Two strictly correlated electrons in a row of two model atoms

On a continuous line, the density ρ is a sum of normalized peaks, with weights 1 for exp(−3|x|) and 1 for exp(−2|x − 4|). Pairs at distance d repel with w = exp(−d/4). V is the least mean repulsion of any plan, a joint distribution of the two positions with density ρ.

Bounds on the repulsion are rounded outwards (lower ones down, upper ones up). Gaps come from the printed numbers.

Let N(x) be the mean number to the left of x. For falling, convex w, Seidl's plan is optimal (Colombo, De Pascale and Di Marino): draw t uniformly from (0, 1), and put the electrons where N(x) = t and t + 1. It keeps the count in every interval as steady as whole numbers allow. Here the electrons' territories meet at x = 1.60.

To bound its energy, cut t into K equal slices. Since w is convex, a pair's mean repulsion in a slice is at least w at its mean distance (Jensen), and at most the chord of w there, drawn across all distances that the positions' ranges allow (w at the least, if they are unbounded). For K = 5, with the chords from unrounded positions:
t | ranges of the positions | mean positions | repulsion ≥ | ≤
0 to 0.2 | −∞ to −0.31, 1.60 to 3.54 | −0.64, 3.06 | 0.396 | 0.622
0.2 to 0.4 | −0.31 to −0.07, 3.54 to 3.89 | −0.177, 3.735 | 0.376 | 0.378
0.4 to 0.6 | −0.07 to 0.07, 3.89 to 4.11 | 0.00, 4.00 | 0.367 | 0.369
0.6 to 0.8 | 0.07 to 0.30, 4.11 to 4.46 | 0.18, 4.27 | 0.359 | 0.361
0.8 to 1 | 0.30 to 1.60, 4.46 to ∞ | 0.622, 4.958 | 0.338 | 0.490

Averaging over the slices, with the last upper bound standing for V in gap/V:
K | V ≥ | V ≤ | gap/V | time
1 | 0.367 | 1.000 | 172% | <0.01 s
2 | 0.367 | 0.610 | 66% | <0.01 s
5 | 0.3672 | 0.4440 | 21% | 0.01 s
20 | 0.3678 | 0.3798 | 3.3% | 0.04 s
100 | 0.36788 | 0.36912 | 0.34% | 0.2 s
500 | 0.367894 | 0.368047 | 0.042% | 0.8 s

The dual certificate is the Kantorovich potential u, whose slope at x is the leftward force from the other electron when one is at x. With u(−∞) = 0, uncertified and from unrounded positions:
x | ρ | N(x) | the other | u′ | u
−1 | 0.075 | 0.025 | 2.5 | 0.104 | 0.511
−0.5 | 0.33 | 0.112 | 3.3 | 0.098 | 0.562
0 | 1.5 | 0.500 | 4.0 | 0.092 | 0.609
0.5 | 0.34 | 0.889 | 4.8 | 0.086 | 0.654
1 | 0.077 | 0.976 | 5.5 | 0.081 | 0.696
1.5 | 0.023 | 0.998 | 6.7 | 0.068 | 0.734
2 | 0.022 | 1.008 | −1.4 | −0.107 | 0.698
2.5 | 0.051 | 1.025 | −1.0 | −0.104 | 0.645
3 | 0.14 | 1.068 | −0.7 | −0.100 | 0.594
3.5 | 0.37 | 1.184 | −0.3 | −0.096 | 0.545
4 | 1.0 | 1.500 | 0.0 | −0.092 | 0.498
4.5 | 0.37 | 1.816 | 0.3 | −0.088 | 0.453
5 | 0.14 | 1.932 | 0.7 | −0.085 | 0.410
5.5 | 0.050 | 1.975 | 1.0 | −0.081 | 0.369

Moving the peaks, with their shapes fixed (K = 200):
centres | V ≥ | V ≤
0, 2 | 0.59650 | 0.59701
0, 3 | 0.47055 | 0.47102
0, 6 | 0.22348 | 0.22425
0, 8 | 0.13556 | 0.13657